Casimir bounds for Mn₅ as a 5-site fragment of the square lattice

Sites 1, 3, 5 are Mn⁴⁺ (s = 3/2); sites 2, 4 are Mn³⁺ (s = 2). H = Σ J Sᵢ·Sⱼ over 5 bonds (model values, cm⁻¹):
J = 60 on 1–4, 2–3
J = 20 on 1–2, 2–5, 4–5
Bound E₀, the lowest of its 1600 energies, by splitting H into solvable pieces.

Bounds are rounded outwards (lower ones down, upper ones up). Gaps, the slack and its shares come from the printed numbers.

If H is a sum of pieces, E₀ is at least the sum of their lowest eigenvalues. S(A) sums the spins on the sites A, so S(A)² = Σ s(s+1) + 2Σ Sᵢ·Sⱼ. Two such spins of sizes a and b, coupled to c (written a ⊗ b → c), have S(A)·S(B) = [c(c+1) − a(a+1) − b(b+1)]/2.

Minimizing each bond, E₀ ≥ −3×20×(3/2)×(2 + 1) − 2×60×(3/2)×(2 + 1) = −810. That would need S₂·S(1,3,5) = −3×4.5 = −13.5, below its minimum −11.

A star is a site with some of its neighbours. A linear program shares the couplings among stars:
  20 S₂·S(1,3,5) ≥ −20×2×(9/2 + 1) = −220
  20 S₄·S(1,5) ≥ −20×2×(3 + 1) = −160
  40 S₁·S₄ ≥ −40×(3/2)×(2 + 1) = −180
  40 S₂·S₃ ≥ −40×(3/2)×(2 + 1) = −180
Pairs in several pieces get their full J: 40 + 20 = 60 on 1–4, 2–3. So E₀ ≥ −220 − 160 − 180 − 180 = −740. Bicliques such as S(1,5)·S(2,4) gain nothing.

Any state's mean energy bounds E₀ from above. A collinear state with 2, 4 down satisfies every bond and gives −2×180 − 3×60 = −540. In a coupled state Sᵢ acts as gᵢS(A) (projection theorem), with g = 1 at first. Joining A to B adds the energy K times the product S(A)·S(B), where K = Σ J gᵢgⱼ over the bonds between them:
  Align S(1,5) to 3: g = 1/2.
  S(1,5) with S₄, 3 ⊗ 2 → 1: product (2 − 12 − 6)/2 = −8, K = 60×(1/2) + 20×(1/2) = 40, energy −320; g scales by (12 − 8)/2 = 2 and −1.
  S(1,4,5) with S₃, 1 ⊗ 3/2 → 5/2: product (8.75 − 2 − 3.75)/2 = 1.5, K = 0, energy 0; g scales by (2 + 1.5)/8.75 = 2/5 and 3/5.
  S(1,3,4,5) with S₂, 5/2 ⊗ 2 → 1/2: product (0.75 − 8.75 − 6)/2 = −7, K = 2×20×(2/5) + 60×(3/5) = 52, energy −364.
So E₀ ≤ −320 − 364 = −684, with S = 1/2.

method | certified E₀ | relative gap to −700.61
5 bonds | ≥ −810.00 | 16%
+ 7 stars | ≥ −740.00 | 5.6%
+ 1 biclique | ≥ −740.00 | 5.6%
+ mixtures of S(A)², S(B)², S(A)·S(B) (<0.1 s) | ≥ −740.00 | 5.6%
SDP, ⟨O†O⟩ ≥ 0 for O linear in the spins (10 moments, <0.1 s) | ≥ −853.82 | 22%
SDP, O quadratic (65 moments, <0.1 s) | ≥ −702.22 | 0.23%
collinear | ≤ −540.00 | 23%
coupled | ≤ −684.00 | 2.4%
diagonalization (blocks ≤ 46, <0.1 s) | −700.62 to −700.61 | 0

Uncertified ⟨Sᵢ·Sⱼ⟩ in the ground state (coupled state in brackets): −2.68 (−2.80) on 1–2, −4.22 (−4.00) on 1–4, −4.28 (−4.20) on 2–3, −3.26 (−2.80) on 2–5, −3.56 (−4.00) on 4–5. The last split's slack, −700.61 + 740 = 39.39, divides among its pieces by how far their means in that state (from unrounded correlations) exceed their minima:
piece | mean | minimum | share
20 S₂·S(1,3,5) | −204.5 | −220 | 39%
40 S₁·S₄ | −169 | −180 | 28%
40 S₂·S₃ | −171.4 | −180 | 22%
20 S₄·S(1,5) | −155.8 | −160 | 11%

Diagonalization finds S = 1/2 for the ground state. It puts other total spins, led by 3/2, above −658.56, so at least 42.05 cm⁻¹ higher.